Bose–Hubbard model on the dimerized chain at filling 2

Each site of the infinite dimerized chain (odd and even bonds alternate) holds any number of bosons, n = b†b. A site has 1 odd bond and 1 even bond.
H = −Σ_odd K_ij − ½ Σ_even K_ij + Σ u_i, with K_ij = b_i†b_j + h.c. and u = n(n − 1).
Bound e, the lowest energy per site at mean density ⟨n⟩ = 2.

Bounds and percentage ranges are rounded outwards (lower ends down, upper ends up). Gaps and other percentages come from the printed numbers.

Anderson's bound writes H as a sum of overlapping cluster Hamiltonians h, each at least its lowest level. A chemical potential handles the density: replacing u by v = u − 1.3n shifts e by −2.6. Each h conserves N = Σ n, so small N can be diagonalized (levels at or near the minimum are rounded down, to certified floors). For the tail of large N, h is bounded by a sum of one-site floors, since ±K_ij ≤ n_i + n_j.
An odd bond has h = −K₁₂ + (2/3)(v₁ + v₂). On |2, 2⟩, |3, 1⟩, |4, 0⟩ (symmetrized) it is [−0.8, −2√3, 0; −2√3, 8/15, −2; 0, −2, 68/15]. For N = 0…5 the lowest levels are 0, −1.867, −3.175, −3.839, −3.8621, −3.233. For whole n the floor is (2/3)n² − (38/15)n ≥ n − 4.6 on each end, so h ≥ N − 9.2, which is at least −3.2 from N = 6 on.
An even bond has 1/2 times the h of an odd bond.
So e ≥ 2.6 + 1/2 × (−3.8621) + 1/2 × (−1.9311) ≥ −0.297.

For the star of bonds around a site, let h be 0.66u − 1.35n at the centre, plus 0.33u − 0.56n − 0.5K for its odd neighbour, plus 0.01u + 0.19n − 0.25K for its even neighbour. For N = 0…9 the lowest levels are 0, −1.62, −2.625, −3.229, −3.492, −3.572, −3.5765, −3.532, −3.451, −3.337, and none is below −3.195 from there to N = 16. For whole n the floor is 0.66n² − 2.76n ≥ 0.2n − 3.28 on the centre, 0.33n² − 1.39n ≥ 0.2n − 1.86 on one tip and 0.01n² − 0.07n ≥ 0.2n − 1.82 on one tip, so h ≥ 0.2N − 6.96, which is at least −3.56 from N = 17 on. The stars add up to H with u replaced by u − 1.72n, so e ≥ 3.44 − 3.5765 ≥ −0.137.

Trial states bound e from above. The best Gutzwiller product of one-site states that was found has probabilities P(0), P(1), … ≈ 0.026, 0.256, 0.456, 0.220, 0.039, 0.003, <0.001, … with |⟨b⟩| = 1.32. From its unrounded amplitudes, on-site energy 2.7632 and hopping −2.629 give e ≤ 0.135. Products of clusters of 2 sites, holding all the odd bonds, give 0.043. Matrix-product states of bond dimension 2, 4, 8 and 12 give 0.010, −0.015, −0.018 and −0.018.

In the table, a cluster's bonds first have equal weights within a class, each with its share of its ends. Then each u, n and bond gets its own weight. The chemical potential is optimized for every entry. Sectors up to the listed N are certified one by one, on symmetric states, which hold the lowest level by Perron–Frobenius. An asterisk means that the tail's floor is reached, so a higher N could do better. Gaps from the reweighted bounds to −0.018 are relative to T = 2.69, the size of the hopping energy in the matrix-product state.
clusters | sites | N ≤ | states in the largest sector | e ≥ (equal) | e ≥ (reweighted) | gap | seconds
bonds | 2, 2 | 24 | 13 | −0.297 | −0.297 | 10% | 0.3
stars | 3 | 15 | 136 | −0.150 | −0.137 | 4.4% | 1
4 consecutive sites | 4, 4 | 15 | 408 | −0.105 | −0.089 | 2.6% | 1
5 consecutive sites | 5 | 32 | 58905 | −0.082 | −0.061* | 1.6% | 270
6 consecutive sites | 6, 6 | 22 | 40404 | −0.069 | −0.050* | 1.2% | 53

For the 6 consecutive sites, leaving the weights of n, of u or of the bonds unoptimized gives −0.061, −0.066 or −0.065. With all weights free, also making equivalent sites agree on every P(n) up to n = 5 adds nothing visible. Thus −0.050 ≤ e ≤ −0.018, and the Gutzwiller bound is too high by 5.6% to 6.9% of T.

With the hopping scaled by s, using reweighted 4 consecutive sites:
s | e ≥ | Gutzwiller e ≤ | its largest |⟨b⟩|
1/4 | 1.764 | 1.884 | 1.03
1/2 | 1.217 | 1.379 | 1.23
3/4 | 0.581 | 0.778 | 1.29
5/4 | −0.779 | −0.533 | 1.34
3/2 | −1.482 | −1.217 | 1.36
2 | −2.910 | −2.617 | 1.37
As e is concave in s, the true hopping energy at s = 1 is at least (−2.91 + 0.018)/1 = −2.892 and at most (−0.018 − 1.217)/0.5 = −2.47.